The third electron miniband of a CdZnSe/ZnSe superlattice with seven layers in 12 nm

At zero in-plane momentum, an electron's envelope u(z) has H = −(d/dz) p (d/dz) + V, with p = (38.1/m) meV nm² for a relative mass m. These model layers repeat without end:

layer | material | d (nm) | V (meV) | m
1 | ZnSe | 1.2 | 250 | 0.16
2 | Cd0.3Zn0.7Se | 2.5 | 0 | 0.14
3 | ZnSe | 1 | 250 | 0.16
4 | Cd0.3Zn0.7Se | 2.5 | 0 | 0.14
5 | ZnSe | 0.8 | 250 | 0.16
6 | Cd0.3Zn0.7Se | 2 | 0 | 0.14
7 | Cd0.15Zn0.85Se | 2 | 120 | 0.15

Enclose miniband 3 for all Bloch vectors, in meV.

All bounds are rounded outwards (lower ones down, upper ones up). Widths, gaps and percentages come from the printed bounds.

A free (Neumann) cut lets u jump, so it can only lower the levels. A hard (Dirichlet) one forces u = 0, and can only raise them. Neither leaves any dependence on the Bloch vector. Cutting all seven interfaces leaves boxes with levels V + p(jπ/d)², from j = 0 if free and j = 1 if hard. Here p ≈ 238.1, 272.143, 238.1, 272.143, 238.1, 272.143, 254.0 and pπ²/d² ≈ 1632, 429.8, 2350, 429.8, 3672, 671.5, 626.7. Rounded outwards, the free levels start 0, 0, 0, 120 and the hard ones 430, 430, 672, 747.

Cutting through the middles of layers 1, 3 and 5 leaves three wells.

between layers | lowest free levels ≥ | lowest hard levels ≤
1 and 3 | 65.4, 341.5 | 203.8, 821.2
3 and 5 | 57.9, 351.2 | 225.2, 907.1
5 and 1 | 76.2, 242.0 | 158.9, 476.9

Sorted, these put miniband 3 in [76.2, 225.2] and miniband 4 above 242.0, which proves a gap between them.

Each level is certified by a count. A layer's solution with end values u and w gives ⟨H − E⟩ = a(u² + w²) − 2buw, where q = √(|E − V|/p), a = pq cot qd and b = pq/sin qd (hyperbolic if E < V). Adding these forms gives an exact Schur complement, a cyclic matrix in which neighbouring interfaces couple by −b (the last by +b if u is antiperiodic). So the levels below E number Σ ⌊qd/π⌋, over layers with E > V, plus that matrix's negative pivots (Wittrick–Williams).

By Floquet theory the bottom of miniband 3 is the third periodic level. At E = 154.5, with p and q unrounded in the later columns:

layer | E − V | q | qd | a | b
1 | −95.5 | 0.6333 | 0.760 | 235.24 | 180.55
2 | 154.5 | 0.7535 | 1.884 | −66.33 | 215.51
3 | −95.5 | 0.6333 | 0.633 | 269.14 | 222.92
4 | 154.5 | 0.7535 | 1.884 | −66.33 | 215.51
5 | −95.5 | 0.6333 | 0.507 | 322.70 | 285.29
6 | 154.5 | 0.7535 | 1.507 | 13.11 | 205.47
7 | 34.5 | 0.3685 | 0.737 | 103.12 | 139.27

From the interface before layer 1, the diagonal is 338.36, 168.91, 202.81, 202.81, 256.37, 335.81, 116.23 and the corner entry −139.27. These rounded entries have pivots 338, 72.6, −437, 316, 110, −407, 0.72, of the same signs as the exact ones, so the count is 0 + 2 = 2 and the bottom is above 154.5.

The top of miniband 3 is the third antiperiodic level. At E = 189.2:

layer | E − V | q | qd | a | b
1 | −60.8 | 0.5053 | 0.606 | 222.18 | 186.78
2 | 189.2 | 0.8338 | 2.085 | −128.03 | 260.54
3 | −60.8 | 0.5053 | 0.505 | 258.05 | 228.29
4 | 189.2 | 0.8338 | 2.085 | −128.03 | 260.54
5 | −60.8 | 0.5053 | 0.404 | 313.70 | 289.70
6 | 189.2 | 0.8338 | 1.668 | −22.04 | 227.98
7 | 69.2 | 0.5220 | 1.044 | 77.12 | 153.38

From the interface before layer 1, the diagonal is 299.30, 94.15, 130.02, 130.02, 185.67, 291.66, 55.08 and the corner entry 153.38. These rounded entries have pivots 299, −22.4, 3159, 114, −412, 495, −0.55, of the same signs as the exact ones, so the count is 0 + 3 = 3 and the top is below 189.2.

Bisecting on the same count gives the levels for each choice of cut:

cut at | bottom ≥ | top ≤ | excess over the last row's width | time
every interface | 0 | 672 | 1845% | –
every barrier | 76.2 | 225.2 | 331% | 0.3 s
middle of layer 1 only | 154.5 | 195.3 | 18% | 49 ms on average
middle of layer 2 only | 123 | 287 | 375% | –
middle of layer 3 only | 136.9 | 191.9 | 59% | –
middle of layer 4 only | 154 | 291 | 297% | –
middle of layer 5 only | 131.2 | 193.5 | 80% | –
middle of layer 6 only | 123 | 257 | 288% | –
middle of layer 7 only | 154.1 | 209.2 | 59% | –
no cut | 154.58 | 189.13 | – | 46 ms

The free cut in layer 5 loses about 23 at the bottom. Adding γu² just after it and subtracting γu² just before it changes nothing in the uncut crystal, but makes the bound 150.98 at γ = −290, 154.58 at γ = −590 and 152.36 at γ = −1200 meV nm. These γ are chosen from the uncut crystal's edge state, as about half, once and twice its p(du/dz)/u ≈ −590 there.

With no cut, the bottom is also at most 154.59 and the top at least 189.12, so the width lies in [34.53, 34.55]. Miniband 2 ends in [123.22, 123.23], so the gap below lies in [31.35, 31.37]. Miniband 4 starts in [291.21, 291.22], so the gap above lies in [102.08, 102.10].